Spin conditions in density-matrix bounds: AsF, (10e, 7o)

The bond length is set to 1.75 Å. H is the Coulomb Hamiltonian of 10 electrons in the 7 natural orbitals of a CASSCF/def2-TZVP solution, averaged equally over ³A₂ and ¹A₂, with 16 inner orbitals (9 a₁, 1 a₂, 3 b₁, 3 b₂) kept full. This finite model is defined by its integrals in double precision, and its lower bounds say nothing about the continuum.

Orbitals (C2v labels; main atomic weights):
1 (a₁): As 4sσ
2 (b₁), 3 (b₂): F 2pπ
4 (a₁): σ; F 2p 77%, As 4p 19%
5 (b₁), 6 (b₂): As 4pπ
7 (a₁): σ*; As 4p 55%, F 2p 13%, non-valence 23%

The determinant Φ with occupations |2222110⟩ and unpaired spins up lies at −2333.6778 hartree. E is H's lowest triplet eigenvalue, in millihartree (mEh) from there, and −E will be called the correlation energy. How much does each way of imposing the spin tighten the lower bound, and can the bounds order the triplet and the singlet of this H?

Energy bounds are rounded outwards (lower ones down, upper ones up). The gaps and percentages that follow come from the printed numbers.

⟨H⟩ is linear in the one- and two-electron density matrices (the moments), so its minimum under conditions that every state obeys is a lower bound, here certified in interval arithmetic. The minimizing moments are called the optimum. With annihilators a, occupations n = a†a and their total N, ⟨B†B⟩ ≥ 0 for any linear combination B of monomials aa (D), a†a† (Q) or a†a (G). For aaa (T1) or a†aa (T2), the three-electron terms cancel in ⟨B†B + BB†⟩ ≥ 0. T2′ is ⟨B†B + CC†⟩ ≥ 0, where C is of type a†aa and B adds single annihilators to it.

Full CI (56 ³A₂ functions) gives a state Ψ with the leading weights |2222110⟩ 0.982, |2220112⟩ 0.011, |2121211⟩ 0.0027, |2211121⟩ 0.0027, |0222112⟩ 0.00042, |2112220⟩ 0.00031 and occupations 1.999, 1.996, 1.996, 1.972, 1.004, 1.004, 0.029. Ψ proves E ≤ −32.181 and is numerically exact, so a lower bound's gap to that is its own slack. The lowest singlet (¹A₂, led by |2222110⟩ 0.981, |2220112⟩ 0.010) is at most 7.775 and the lowest quintet (⁵A₂, led by |2221111⟩ 0.854, |1222111⟩ 0.127) is at most 571.4.

With only ⟨X(N − 10)⟩ = 0, for X = 1 or a†a, every spin is admitted. ⟨X(S_z − 1)⟩ = 0 admits every S ≥ 1. ⟨S²⟩ = 2 on spin-averaged moments admits mixtures, such as 2/3 singlet and 1/3 quintet (2/3×0 + 1/3×6 = 2). Those trial states give 2/3×7.775 + 1/3×571.4 ≈ 195.7, which is above E, so this mixture does no harm. One can also fix ⟨S²⟩ together with any S_z of the triplet. In the top component, S_z = 1, which is Ψ's and has 6 ↑ and 4 ↓ electrons, ⟨S₋S₊⟩ = 2 − 1×2 = 0, so ⟨XS₊⟩ = 0 as well.

Lower bounds on E, with gaps over the correlation energy:
imposed | moments | DQG | DQG+T1 | DQG+T1+T2′ | seconds | ⟨S²⟩ at DQG
no spin | 209 | −34.24 (6.4%) | −33.418 (3.8%) | −32.254 (0.23%) | 0.1/0.2/1 | 1.99
S², averaged | 209 | −34.22 (6.3%) | −33.388 (3.8%) | −32.253 (0.22%) | 0.1/0.2/1.1 | 2.00
S_z = 1 alone | 503 | −32.593 (1.3%) | −32.444 (0.82%) | −32.184 (0.0093%) | 0.4/0.6/4.3 | 2.00
S², S_z = 0 | 503 | −33.924 (5.4%) | −33.241 (3.3%) | −32.235 (0.17%) | 0.4/0.7/4.4 | 2.00
S², S_z = 1, S₊ | 503 | −32.575 (1.2%) | −32.436 (0.79%) | −32.184 (0.0093%) | 0.4/0.8/5.1 | 2.00

The top component closes 81% of the averaged DQG gap.

Even in the top component, the DQG optimum violates T1, for example on orbitals 1 [As 4sσ], 2, 3 [F 2pπ] and 5, 6 [As 4pπ]. Take B₁ = a₃↓a₂↓a₁↓, B₂ = a₆↓a₂↓a₁↓ and B₃ = a₆↓a₅↓a₁↓ (braces are anticommutators).
rounded mean of | Ψ | DQG
{B₁†, B₁} = n₁↓n₂↓n₃↓ + (1−n₁↓)(1−n₂↓)(1−n₃↓) = 1 − n₁↓ − n₂↓ − n₃↓ + n₁↓n₂↓ + n₁↓n₃↓ + n₂↓n₃↓ | 0.99275 | 0.99259
{B₂†, B₂} = n₁↓n₂↓n₆↓ + (1−n₁↓)(1−n₂↓)(1−n₆↓) | 0.00311 | 0.00333
{B₃†, B₃} = n₁↓n₅↓n₆↓ + (1−n₁↓)(1−n₅↓)(1−n₆↓) | 0.00087 | 0.00038
{B₁†, B₂} = [n₁↓n₂↓ − (1−n₁↓)(1−n₂↓)]a†₃↓a₆↓ = −(1 − n₁↓ − n₂↓)a†₃↓a₆↓ | 0.01064 | 0.00888
{B₁†, B₃} = [n₁↓ + (1−n₁↓)]a†₂↓a†₃↓a₆↓a₅↓ = a†₂↓a†₃↓a₆↓a₅↓ | 0.01736 | 0.01991
{B₂†, B₃} = [n₁↓n₆↓ − (1−n₁↓)(1−n₆↓)]a†₂↓a₅↓ = −(1 − n₁↓ − n₆↓)a†₂↓a₅↓ | −0.00041 | −0.00054
For B = B₁ − 7B₂ − 33B₃, the last column gives ⟨B†B + BB†⟩ = 0.99259 + 49×0.00333 + 1089×0.00038 − 14×0.00888 − 66×0.01991 − 462×0.00054 = −0.11828, against 0.60843 in Ψ. Alone, this 3×3 block gives E ≥ −32.570, closing 1.3% of the gap.

There too, the DQG optimum violates T2, for example on orbitals 1 [As 4sσ], 4 [σ] and 7 [σ*]. Take B₁ = a†₇↑a₇↓a₁↓ and B₂ = a†₇↑a₇↓a₄↓.
rounded mean of | Ψ | DQG
{B₁†, B₁} = n₁↓(1−n₇↑)n₇↓ + (1−n₁↓)n₇↑(1−n₇↓) = n₇↑ − n₁↓n₇↑ + n₁↓n₇↓ − n₇↑n₇↓ | 0.00243 | 0.00219
{B₂†, B₂} = n₄↓(1−n₇↑)n₇↓ + (1−n₄↓)n₇↑(1−n₇↓) | 0.00037 | 0.00004
{B₁†, B₂} = [(1−n₇↑)n₇↓ − n₇↑(1−n₇↓)]a†₁↓a₄↓ = −(n₇↑ − n₇↓)a†₁↓a₄↓ | −0.00072 | −0.00082
In the last column the cross term's size exceeds the Cauchy–Schwarz limit √(0.00219×0.00004) = 0.00030. For B = B₁ + 2B₂, ⟨B†B + BB†⟩ = 0.00219 + 4×0.00004 − 4×0.00082 = −0.00093, against 0.00103 in Ψ. Alone, this 2×2 block gives E ≥ −32.552, closing 5.8% of the gap.

With averaged moments, the DQG optimum violates T1, for example on orbitals 4 [σ], 5 [As 4pπ] and 7 [σ*]. Take B₁ = a₇↑a₅↑a₄↓ and B₂ = a₇↑a₅↓a₄↑.
rounded mean of | averaged Ψ | DQG
{B₁†, B₁} = n₄↓n₅↑n₇↑ + (1−n₄↓)(1−n₅↑)(1−n₇↑) = 1 − n₄↓ − n₅↑ − n₇↑ + n₄↓n₅↑ + n₄↓n₇↑ + n₅↑n₇↑ | 0.0033 | 0.0022
{B₂†, B₂} = n₄↑n₅↓n₇↑ + (1−n₄↑)(1−n₅↓)(1−n₇↑) | 0.0006 | 0.0002
{B₁†, B₂} = [n₇↑ + (1−n₇↑)]a†₄↓a†₅↑a₅↓a₄↑ = a†₄↓a†₅↑a₅↓a₄↑ | −0.0002 | 0.0019
In the last column the cross term's size exceeds the Cauchy–Schwarz limit √(0.0022×0.0002) = 0.0007. For B = B₁ − B₂, ⟨B†B + BB†⟩ = 0.0022 + 0.0002 − 2×0.0019 = −0.0014, against 0.0043 in the averaged Ψ.

The singlet is bounded with averaged moments and ⟨S²⟩ = 0. With the top component's bounds and the two trial energies, that encloses its height above the triplet.
conditions | singlet ≥ | at least | at most
DQG | 6.496 | 6.496 − (−32.181) = 38.677 | 7.775 − (−32.575) = 40.350
DQG+T1 | 6.842 | 6.842 − (−32.181) = 39.023 | 7.775 − (−32.436) = 40.211
DQG+T1+T2′ | 7.724 | 7.724 − (−32.181) = 39.905 | 7.775 − (−32.184) = 39.959
DQG proves that the triplet is the lower of the two in these orbitals, and the last rung pins the splitting to a width of 0.054, or 0.14% of the trial energies' difference.